One hole at infinite repulsion on a graph of six sites and ten bonds

Five electrons, at most one to a site, move with the hopping T for each spin, whose one-particle matrix is also called T. For this Hamiltonian H, enclose the lowest eigenvalue E₀, and compare it with the fully polarized states, for
  (a) T = (3c₁†c₂ + c₂†c₃ + c₂†c₄ + c₂†c₅ + 3c₃†c₄ + 3c₃†c₅ + 2c₃†c₆ + 3c₄†c₅ + 2c₄†c₆ + 2c₅†c₆ + h.c.)
  (b) T = (2c₁†c₂ + c₂†c₃ + c₂†c₄ + c₂†c₅ + c₃†c₄ + c₃†c₅ + 2c₃†c₆ + c₄†c₅ + 2c₄†c₆ + 2c₅†c₆ + h.c.)
  (c) T = (c₁†c₂ + c₂†c₃ + c₂†c₄ + c₂†c₅ + c₃†c₄ + c₃†c₅ + c₃†c₆ + c₄†c₅ + c₄†c₆ + c₅†c₆ + h.c.)
  (d) T = (2c₁†c₂ + 2c₂†c₃ + 2c₂†c₄ + 2c₂†c₅ + 3c₃†c₄ + 3c₃†c₅ + 3c₃†c₆ + 3c₄†c₅ + 3c₄†c₆ + 3c₅†c₆ + h.c.)

Bounds are rounded outwards (lower ones down, upper ones up). Percentages come from the rounded numbers as printed.

(a) Split a state by the hole's site. Each hop maps one part unitarily onto another, so by Cauchy–Schwarz the energy is at least that of one particle whose amplitudes are the parts' norms, with every hopping negative (Nagaoka). For a positive vector, the least ratio of image to vector bounds that matrix from below. The negative hoppings map (1, 2, 4, 4, 4, 3) to (−6, −15, −32, −32, −32, −24), so E₀ ≥ −8.

Among polarized electrons the hole moves with −T. Here −T already has only negative hoppings, so a polarized state is a ground state. The amplitudes (1, 3, 7, 7, 7, 5) go to (−9, −24, −55, −55, −55, −42), and ⟨H⟩ = −1446/182 = −723/91 ≤ −7.9450.

Hence −8 ≤ E₀ ≤ −7.9450, a gap of 0.69% of the trial energy's depth below the spectrum's mean (at 0). Numerically (uncertified) E₀ ≈ −7.9496, so the lower bound has 92% of the slack.

(b) The negative hoppings map (6, 15, 21, 21, 21, 25) to (−30, −75, −107, −107, −107, −126), so E₀ ≥ −107/21 ≥ −5.0953.

Here −T already has only negative hoppings, so a polarized state is a ground state. The amplitudes (2, 5, 7, 7, 7, 8) go to (−10, −25, −35, −35, −35, −42), and ⟨H⟩ = −1216/240 = −76/15 ≤ −5.0666.

Hence −5.0953 ≤ E₀ ≤ −5.0666, a gap of 0.57% of the trial energy's depth below the spectrum's mean (at 0). Numerically E₀ ≈ −5.0686, so the lower bound has 93% of the slack.

(c) The negative hoppings map (4, 14, 16, 16, 16, 13) to (−14, −52, −59, −59, −59, −48), so E₀ ≥ −26/7 ≥ −3.7143.

Here −T already has only negative hoppings, so a polarized state is a ground state. The amplitudes (2, 6, 7, 7, 7, 6) go to (−6, −23, −26, −26, −26, −21), and ⟨H⟩ = −822/223 ≤ −3.6860.

Hence −3.7143 ≤ E₀ ≤ −3.6860, a gap of 0.77% of the trial energy's depth below the spectrum's mean (at 0). Numerically E₀ ≈ −3.6903, so the lower bound has 85% of the slack.

(d) The negative hoppings map (2, 7, 11, 11, 11, 10) to (−14, −70, −110, −110, −110, −99), so E₀ ≥ −10.

Here −T already has only negative hoppings, so a polarized state is a ground state. The amplitudes (1, 5, 8, 8, 8, 7) go to (−10, −50, −79, −79, −79, −72), and ⟨H⟩ = −2660/267 ≤ −9.9625.

Hence −10 ≤ E₀ ≤ −9.9625, a gap of 0.38% of the trial energy's depth below the spectrum's mean (at 0). Numerically E₀ ≈ −9.9645, so the lower bound has 95% of the slack.